Do 5dσ and 6gσ cross in PO²²⁺?

An electron in ℝ³ has H = −½Δ − 15/r_A − 8/r_B in atomic units, with A and B fixed R apart. In ξ = (r_A+r_B)/R and η = (r_B−r_A)/R, the level 5dσ has axial angular momentum m = 0, 2 nodes in ξ and 2 nodes in η, and 6gσ has m = 0, one node in ξ and 4 nodes in η (the names are those of the united atom). Are their energies E(R) ever equal?

Bounds are rounded outwards (lower ones down, upper ones up). The column "apart by at least" and the percentage come from the printed bounds.

5dσ starts from charge 23's 5d as −529/50 − 9.673R². 3sσ, 4pσ and 5dσ never cross, so at large R they end at −25/2 (n = 3 on A), −225/32 (n = 4 on A) and −9/2 (n = 5 on A), 5dσ with parabolic numbers n₁ = 2, n₂ = 2. There it is about −9/2 − 8/R.
6gσ starts from charge 23's 6g as −529/72 − 0.8482R². 2sσ, 3pσ, 4dσ, 5fσ and 6gσ never cross, so at large R they end at −225/8 (n = 2 on A), −25/2 (n = 3 on A), −8 (n = 2 on B), −225/32 (n = 4 on A) and −9/2 (n = 5 on A), 6gσ with parabolic numbers n₁ = 1, n₂ = 3. There it is about −9/2 − 8/R − 8/R².
These series put 5dσ lower at small R and 6gσ lower at large R.

With E = −2p²/R², 2r_Ar_B(H−E) is the sum of X = −∂(ξ²−1)∂ + p²(ξ²−1) − 23Rξ on ξ > 1 and Y = −∂(1−η²)∂ + p²(1−η²) − 7Rη on |η| < 1. 5dσ pairs X's third eigenvalue α with Y's third β, and 6gσ the second with the fifth. As α + β grows with p and vanishes at the level, a level is above a trial energy exactly when its α + β > 0 there. On Laguerre and Legendre series, X and Y are diagonal plus a sum of squares. Dropping the squares beyond a cut gives exact floors under α and β, and zeroing the coefficients beyond it gives ceilings.
At R = 1.2 and p = 2.7, 5dσ has α ≤ −12.1 and β ≤ 11.1, so α + β ≤ −1; 6gσ has α ≥ −23 and β ≥ 24, so α + β ≥ 1. So 5dσ < −2(2.7/1.2)² < 6gσ.
At R = 2 and p = 4.3, 5dσ has α ≥ −17 and β ≥ 19, so α + β ≥ 2; 6gσ has α ≤ −32 and β ≤ 31, so α + β ≤ −1. So 6gσ < −2(4.3/2)² < 5dσ.
Hence they cross between 1.2 and 2. At 2, cuts at N Laguerre and L Legendre terms give:
N | L | 6gσ | 5dσ | apart by at least | time
4 | 6 | [−11.2, −9.2] | [−8.8, −8.6] | 0.4 | 10 ms
4 | 8 | [−9.92, −9.69] | [−8.73, −8.65] | 0.96 | 10 ms
5 | 10 | [−9.73, −9.72] | [−8.69, −8.68] | 1.03 | 10 ms

Bisecting [1.2, 2], with cuts that enclose each level to 1/30 of their difference before rounding:
R | 5dσ | 6gσ | lower | N, L (each the larger of the two levels')
1.5 | [−9.7632, −9.7630] | [−9.7694, −9.7693] | 6gσ | 5, 11
1.4 | [−10.03, −10.01] | [−9.69, −9.68] | 5dσ | 5, 9
1.45 | [−9.89, −9.88] | [−9.74, −9.73] | 5dσ | 5, 9
1.48 | [−9.814, −9.812] | [−9.757, −9.756] | 5dσ | 5, 10
1.49 | [−9.788, −9.787] | [−9.764, −9.762] | 5dσ | 5, 10
1.495 | [−9.7756, −9.7753] | [−9.7663, −9.7662] | 5dσ | 5, 11
1.498 | [−9.768028, −9.768027] | [−9.768119, −9.768117] | 6gσ | 6, 12
A crossing lies in [1.495, 1.498], a range of 0.20%. The product RE falls as R grows, by the virial theorem, so the energy there is between 1.498×(−9.7681)/1.495 ≥ −9.788 and 1.495×(−9.7754)/1.498 ≤ −9.755, using long cuts for 5dσ's floor at 1.498 and its ceiling at 1.495.

There, uncertified, 5dσ has kinetic energy 6.08, ⟨ξ⟩ = 1.78 and ⟨η⟩ = −0.58 in its eigenfunctions of X and Y, and 6gσ has 10.71, 1.57 and −0.12, so the slopes differ by 4.63/1.50 ≈ 3.1. Both have m = 0, yet the non-crossing rule fails, because α is a further conserved quantity: about −13.7 for 5dσ and −26.2 for 6gσ.

Since RE falls, on a stretch [x, y] the difference 5dσ − 6gσ is at least (y × 5dσ's floor at y − x × 6gσ's ceiling at x)/y:
on [3.13, 4], (3.13×8.46 − 4×6.53)/4 ≥ 0.0899;
on [2.69, 3.13], (2.69×9 − 3.13×7.2)/3.13 ≥ 0.534;
on [2.16, 2.69], (2.16×9.6 − 2.69×7.7)/2.69 ≥ 0.00855;
on [2, 2.16], (2×9.7 − 2.16×8.4)/2.16 ≥ 0.581.
That excludes a crossing from 2 to 4.